A particle in a convex octagon

The vertices are A(0, 0), B(3, 0), C(8, 1), D(8, 2), E(7, 3), F(3, 6), G(1, 6) and H(0, 1). Bound the lowest eigenvalue λ of the continuum −∇² with hard walls.

Bounds are rounded outwards (lower ones down, upper ones up), and mean energies are rounded up. Gaps and errors come from the printed bounds.

Each side has a linear function d that vanishes on it, and a point's distance from it is d/|∇d|.

side | function | length | value at (3, 3) | length/distance
AB | d₁ = y | 3 | 3 | 1
BC | d₂ = 5y + 3 − x | √26 | 15 | 26/15
CD | d₃ = 8 − x | 1 | 5 | 1/5
DE | d₄ = 10 − x − y | √2 | 4 | 1/2
EF | d₅ = 33 − 3x − 4y | 5 | 12 | 25/12
FG | d₆ = 6 − y | 2 | 3 | 2/3
GH | d₇ = 5x + 1 − y | √26 | 13 | 2
HA | d₈ = x | 1 | 3 | 1/3

The area is S = 33.5, the perimeter P = 23.612, and the last column adds up to Q = 8.5167. As 23d₂ + 24d₅ + 19d₇ = 880, the inradius is R ≤ 880/(23√26 + 120 + 19√26) ≤ 2.634. With j = 2.4048255… the first zero of J₀, the classical inequalities for convex regions give:

name | inequality | bound
Hersch | λ ≥ (π/2R)² | 0.3556
Makai | λ ≥ (πP/4S)² | 0.3064
Faber–Krahn | λ ≥ πj²/S | 0.5423
Pólya–Szegő | λ ≤ j²Q/2S | 0.7352
Pólya | λ ≤ (πP/2S)² | 1.226

Next, |∇ψ|² = (∂yψ)² + (∂xψ)². The longest chords in these directions are 6×(0, 1) (between G and (1, 0)) and 8×(1, 0) (between H and C). On a chord t×v, the squared derivative along v costs at least π²/t², so λ ≥ π²(1/36 + 1/64) ≥ 0.4283.

Barta's bound is the infimum of −∇²φ/φ for a positive φ. With φ = d₁^0.4 d₂^0.6 d₃^0.5 d₄^0.2 d₅^0.8 d₆^0.2 d₇^0.9 d₈^0.1 that ratio is

0.24/d₁² + 6.24/d₂² + 0.25/d₃² + 0.32/d₄² + 4/d₅² + 0.16/d₆² + 2.34/d₇² + 0.09/d₈² − 2.4/(d₁d₂) + 0.16/(d₁d₄) + 2.56/(d₁d₅) + 0.16/(d₁d₆) + 0.72/(d₁d₇) − 0.6/(d₂d₃) + 0.96/(d₂d₄) + 16.32/(d₂d₅) + 1.2/(d₂d₆) + 10.8/(d₂d₇) + 0.12/(d₂d₈) − 0.2/(d₃d₄) − 2.4/(d₃d₅) + 4.5/(d₃d₇) + 0.1/(d₃d₈) − 2.24/(d₄d₅) − 0.08/(d₄d₆) + 1.44/(d₄d₇) + 0.04/(d₄d₈) − 1.28/(d₅d₆) + 15.84/(d₅d₇) + 0.48/(d₅d₈) − 0.36/(d₆d₇) − 0.9/(d₇d₈).

Exact Bernstein coefficients on 39 triangles show it to be at least 0.448. At (3.4, 2.9), where d = (2.9, 14.1, 4.6, 3.7, 11.2, 3.1, 15.1, 3.4), it is 0.4491. This bound is below Faber–Krahn's.

Crouzeix–Raviart elements prove λ₂ ≥ 1.37, so Temple's bound is mean − variance/(1.37 − mean). The trial states are d₁d₂d₃d₄d₅d₆d₇d₈ times a polynomial. The mean energy and variance below belong to the polynomial that is best for Temple, and Rayleigh's upper bound has its own.

degree | terms | mean | variance | Temple | Rayleigh | gap/Rayleigh | time
0 | 1 | 0.7362 | 0.567 | no bound | 0.7362 | – | 9 ms
1 | 3 | 0.7334 | 0.484 | no bound | 0.7245 | – | 10 ms
2 | 6 | 0.7179 | 0.4558 | 0.0189 | 0.6743 | 97% | 10 ms
4 | 15 | 0.7119 | 0.3628 | 0.1606 | 0.6524 | 75% | 20 ms
6 | 28 | 0.7129 | 0.27172 | 0.2993 | 0.6454 | 54% | 40 ms
8 | 45 | 0.7216 | 0.21115 | 0.3959 | 0.6429 | 38% | 60 ms

Lehmann–Goerisch with 1106 quintic finite-element functions gives 0.6405095 ≤ λ ≤ 0.6405097. Measured from the latter, Temple's error at degree 8 is about 100 times Rayleigh's. At E, with 171.9°, ψ grows as r^1.05, but these polynomials as r².